Bound states of a waveguide link with two leads

· A · B →
· C D E ·
← F · G H

A to H are unit squares. Each arrow continues its row or column to infinity. With hard walls, bound the eigenvalues λₙ of −∇² below the continuum.

Bounds are rounded outwards (lower ones down, upper ones up). Gaps and binding energies come from the printed numbers.

The leads are 1 wide, so the continuum's edge is π² = 9.869604. Hersch's method gives each shared border its own number p, and adds p∫ψ² over that border to the energy on one side and −p∫ψ² on the other, which changes nothing in total. Each piece then separates into intervals with these Robin coefficients at their ends (∞ at walls), and λ₁ is at least the lowest piece's level. The table gives each interval's two coefficients and its ground state, with rounded constants and coordinates measured within the piece, and adds up the exact levels, each rounded down.

piece | x ends: ground state | y ends: ground state | level ≥
A | (∞, ∞): sin(πx) | (−2, ∞): sinh(1.92(1−y)) | 9.86 − 3.67 = 6.19
B | (∞, 1.93): sin(2.27x) | (−0.6, ∞): sin(1.05(1−y)) | 5.17 + 1.10 = 6.27
C | (∞, 1.1): sin(2.06x) | (0.6, 2): cos(1.38y − 0.41) | 4.24 + 1.89 = 6.13
D | (−1.1, −1.7): cosh(1.96x − 0.64) | (∞, ∞): sin(πy) | −3.84 + 9.86 = 6.02
E | (1.7, ∞): sin(2.22(1−x)) | (0.7, 0.6): cos(1.08y − 0.57) | 4.94 + 1.16 = 6.10
F | (1.93, ∞): sin(2.27(1−x)) | (∞, −0.6): sin(1.05y) | 5.17 + 1.10 = 6.27
G | (∞, 2): sin(2.29x) | (∞, −0.7): sin(0.921y) | 5.23 + 0.84 = 6.07
H | (−2, ∞): sinh(1.92(1−x)) | (∞, ∞): sin(πy) | −3.67 + 9.86 = 6.19

The leads at B and F, with p = −1.93, have π² − 1.93² ≥ 6.14. So λ₁ ≥ 6.02.

Cutting off a lead 1.5 widths down with a Robin wall of coefficient κ leaves a tail that costs at least its threshold minus κ². So λₙ is at least the smaller of that and the cut region's n-th level, which finite elements bound by Lehmann–Goerisch. The same functions, with tails that decay at the rate κ, give upper bounds. Binding is the edge minus the upper bound.

n | κ | lower | upper | binding/edge | gap/binding
1 | 1.606 | 7.28865 | 7.28880 | 26.1% | 0.0058%
2 | 1.406 | 7.89026 | 7.89047 | 20.1% | 0.011%
3 | 0.3239 | 9.76436 | 9.76461 | 1.06% | 0.24%

Neumann cuts at the arrows' tails leave level 4 at or above 10.21, so exactly three levels lie below the edge. The maps give the trial probabilities in percent (uncertified), with the sign of ψ, or ± where both signs matter.

n = 1, with 2% in the leads:
 2  · 10  ·
16 16 38  ·
 5  · 10  1

n = 2, with 5% in the leads:
 +5   ·  −6   ·
+39  ±6 −15   ·
+17   ·  −6  −1

n = 3, with 49% in the leads:
 <1   · +22   ·
 <1  −1  ±5   ·
 <1   · −17  −6